Local energies of the XYZ chain

Each site n ∈ ℤ has a spin ½, with Pauli matrices Xₙ, Yₙ, Zₙ, and

H = Σₙ [XₙXₙ₊₁ + 0.5 YₙYₙ₊₁ − 0.25 ZₙZₙ₊₁].

Bound the ground-state energy per site, e, by Barta's inequality with Jastrow functions.

Bounds are rounded outwards (lower ones down, upper ones and ⟨H⟩ up). Gaps come from the printed bounds.

Turning sites 1, 3, … by π about z leaves no positive off-diagonal element. The ground state is then nonnegative, so for any ψ > 0, e is an average of the local energy Hψ/ψ per site over configurations, and at least its minimum.

For ψ = 1 the local energy is −0.75 on the repeated pattern ↑, −1.25 on ↑↓, −13/12 on ↑↑↓ and −1 on ↑↑↑↓, and a search of all patterns finds nothing lower than −1.25.

For ψ = Πₙ u^((1/2) ZₙZₙ₊₁), lowering Zₙ and lowering Zₙ₊₁ multiplies ψ by u^(−Zₙ₋₁ − Zₙ₊₂); lowering Zₙ and raising Zₙ₊₁, by u^(−Zₙ₋₁ + Zₙ₊₂) (with the values before the move).

pattern | local energy | at u = 15/16
↑ | −0.25 − 0.5u⁻² | −0.8189
↑↓ | 0.25 − 1.5u² | −1.0684
↑↑↓ | −11/12 − (1/6)u² | −1.0632
↑↑↑↓ | −1 | −1.0000
↑↑↓↓ | −0.75u⁻² − 0.25u² | −1.0731

Each piece of the local energy depends on at most four consecutive spins, so a configuration is a path through overlapping words, and the lowest is a cycle. The table shows a few, including the lowest from a search of them all, the pattern ↑↑↓↓, so e ≥ −1.0731.

A matrix-product state of bond dimension 16 gives e ≤ −1.01679. Each row below optimizes one factor for every product of z components of its type and of even degree. The factors printed above were simplified, so a row of the same type can do better. A gap is the distance to −1.01679 as a fraction of |e| ≈ 1.01679.

products | factors | e ≥ | gap | some lowest patterns | ⟨H⟩ in ψ | time
pairs, distance ≤ 1 | 1 | −1.072 | 5.4% | ↑↓, ↑↑↓↓ | −1.0116 | 0.01 s
pairs, distance ≤ 2 | 2 | −1.044 | 2.7% | ↑↓, ↑↑↓↓, ↑↑↑↓↓↓ | −1.01646 | 0.01 s
pairs, distance ≤ 3 | 3 | −1.0249 | 0.80% | ↑, ↑↓, ↑↑↑↓↓↓ | −1.01669 | 0.02 s
pairs, distance ≤ 4 | 4 | −1.0249 | 0.80% | ↑, ↑↓, ↑↑↑↓↓↓ | −1.01669 | 0.01 s
pairs, distance ≤ 5 | 5 | −1.0249 | 0.80% | ↑, ↑↓, ↑↑↓↓ | −1.01669 | 0.05 s
pairs, distance ≤ 6 | 6 | −1.0243 | 0.74% | ↑, ↑↓, ↑↑↓↓ | not computed | 0.2 s
degree ≤ 4, distance ≤ 5 | 15 | −1.0183 | 0.15% | ↑↓, ↑↑↓↓, ↑↓↓↓↓↓ | −1.01678 | 0.2 s
degree ≤ 4, distance ≤ 6 | 26 | −1.0181 | 0.13% | ↑↓, ↑↑↓↓, ↑↑↑↑↓ | not computed | 0.9 s

So local energies and that state give −1.0181 ≤ e ≤ −1.01679. The lower bound comes from the optimized factors of the row “degree ≤ 4, distance ≤ 6”, by a separate certificate that is not printed. For comparison, locally translation-invariant density matrices on seven spins give e ≥ −1.01722 (0.4 s), a gap of 0.00043, which is 3.0 times narrower than the 0.00131 of local energies. Altogether, with those density matrices, −1.01722 ≤ e ≤ −1.01679.